A waveguide of width 4 with two bulges

x | 0 | 3 | 5 | 8 | 12 | 14 | 17 | 23 | 29
ceiling | 4 | 5 | 5 | 3 | 5 | 7 | 5 | 3 | 2
floor | 0 | −1 | −2 | −1 | −2 | −1 | −1 | −1 | −2

Two hard walls run straight between these heights, and level beyond them. Bound the eigenvalues λₙ of −∇² below the continuum.

Bounds are rounded outwards (lower ones down, upper ones up), and all levels with the potential V are rounded down. Gaps and percentages come from the printed numbers.

The continuum's edge is π²/16 = 0.6168503. A cross-section of width w costs at least V = π²/w², so the lowest level of −f″ + Vf is a lower bound. Trial states f(x) times the local transverse ground state instead see W = V + (π²(a² + ab + b²)/3 + (a − b)²/4)/w², where a and b are the floor's and ceiling's slopes. So every level of −f″ + Wf is an upper bound (Born–Huang).

x | w | a, b | Ww²
0 to 3 | 4 to 6 | −1/3, 1/3 | 28π²/27 + 1/9 = 10.35
3 to 5 | 6 to 7 | −1/2, 0 | 13π²/12 + 1/16 = 10.75
5 to 8 | 7 to 4 | 1/3, −2/3 | 10π²/9 + 1/4 = 11.22
8 to 12 | 4 to 7 | −1/4, 1/2 | 17π²/16 + 9/64 = 10.63
12 to 14 | 7 to 8 | 1/2, 1 | 19π²/12 + 1/16 = 15.69
14 to 17 | 8 to 6 | 0, −2/3 | 31π²/27 + 1/9 = 11.44
17 to 23 | 6 to 4 | 0, −1/3 | 28π²/27 + 1/36 = 10.26
23 to 29 | 4 | −1/6, −1/6 | 37π²/36 = 10.14

At the energy edge − κ², the solution that decays on the left starts with f′/f = κ. By Sturm, a level lies lower exactly if f has a node or ends with f′/f < −κ. In unit steps, integrate with each step's least V at κ = 0.62, and with its largest W at κ = 0.52. The integration carries unrounded values.

to x | w there | least V | f′/f | largest W | f′/f
1 | 14/3 | 0.453 | 0.523 | 0.647 | 0.538
2 | 16/3 | 0.347 | 0.421 | 0.475 | 0.436
3 | 6 | 0.274 | 0.327 | 0.364 | 0.316
4 | 13/2 | 0.234 | 0.247 | 0.299 | 0.203
5 | 7 | 0.201 | 0.173 | 0.255 | 0.089
6 | 6 | 0.201 | 0.120 | 0.312 | 0.049
7 | 5 | 0.274 | 0.144 | 0.449 | 0.142
8 | 4 | 0.395 | 0.262 | 0.701 | 0.408
9 | 19/4 | 0.437 | 0.365 | 0.664 | 0.508
10 | 11/2 | 0.326 | 0.337 | 0.471 | 0.422
11 | 25/4 | 0.253 | 0.267 | 0.351 | 0.300
12 | 7 | 0.201 | 0.186 | 0.272 | 0.171
13 | 15/2 | 0.175 | 0.107 | 0.320 | 0.123
14 | 8 | 0.154 | 0.024 | 0.279 | 0.048
15 | 22/3 | 0.154 | −0.055 | 0.213 | −0.087
16 | 20/3 | 0.184 | −0.111 | 0.257 | −0.197
17 | 6 | 0.222 | −0.136 | 0.318 | −0.282
18 | 17/3 | 0.274 | −0.110 | 0.320 | −0.431
19 | 16/3 | 0.307 | −0.041 | 0.361 | −0.730
20 | 5 | 0.347 | 0.072 | 0.411 | −2.342
21 | 14/3 | 0.395 | 0.212 | 0.471 | node
22 | 13/3 | 0.453 | 0.349 | 0.547 | –
23 | 4 | 0.526 | 0.467 | 0.641 | –
24 | 4 | 0.617 | 0.572 | 0.634 | –
25 | 4 | 0.617 | 0.606 | 0.634 | –
26 | 4 | 0.617 | 0.616 | 0.634 | –
27 | 4 | 0.617 | 0.619 | 0.634 | –
28 | 4 | 0.617 | 0.620 | 0.634 | –
29 | 4 | 0.617 | 0.620 | 0.634 | –

The first ends above −0.62 with no node, so no level is below 0.2324. The second has a node, so λ₁ ≤ 0.3465. These and finer steps give these levels, where with V only the first is a bound:

step | levels with V | with W
1 | 0.2444, 0.3275, 0.4232, 0.5450, 0.61568 | 0.3385, 0.4355, 0.5107
1/4 | 0.2585, 0.3524, 0.4425, 0.5726 | 0.3177, 0.3995, 0.4859, 0.61393
1/32 | 0.2629, 0.3605, 0.4485, 0.5807 | 0.3122, 0.3903, 0.4790, 0.60722

Cutting off a lead 1.5 widths down with a Robin wall of coefficient κ leaves a tail that costs at least its threshold minus κ². So λₙ is at least the smaller of that and the cut region's n-th level, which finite elements bound by Lehmann–Goerisch. The same functions, with tails that decay at the rate κ, give upper bounds. Binding is the edge minus the upper bound.

n | κ | lower | upper | binding/edge | gap/binding
1 | 0.5725 | 0.289017 | 0.289018 | 53.1% | 0.00031%
2 | 0.484 | 0.382465 | 0.382467 | 38.0% | 0.00085%
3 | 0.3881 | 0.466151 | 0.466152 | 24.4% | 0.00066%
4 | 0.1616 | 0.590708 | 0.590712 | 4.24% | 0.015%

Neumann cuts at x = 0 and 29 leave level 5 at or above 0.6504, so exactly four levels lie below the edge. Of the binding energies of the first four, in steps of 1/32, V gives 108%, 109%, 112% and 138%, and W gives 93%, 97%, 91% and 37%.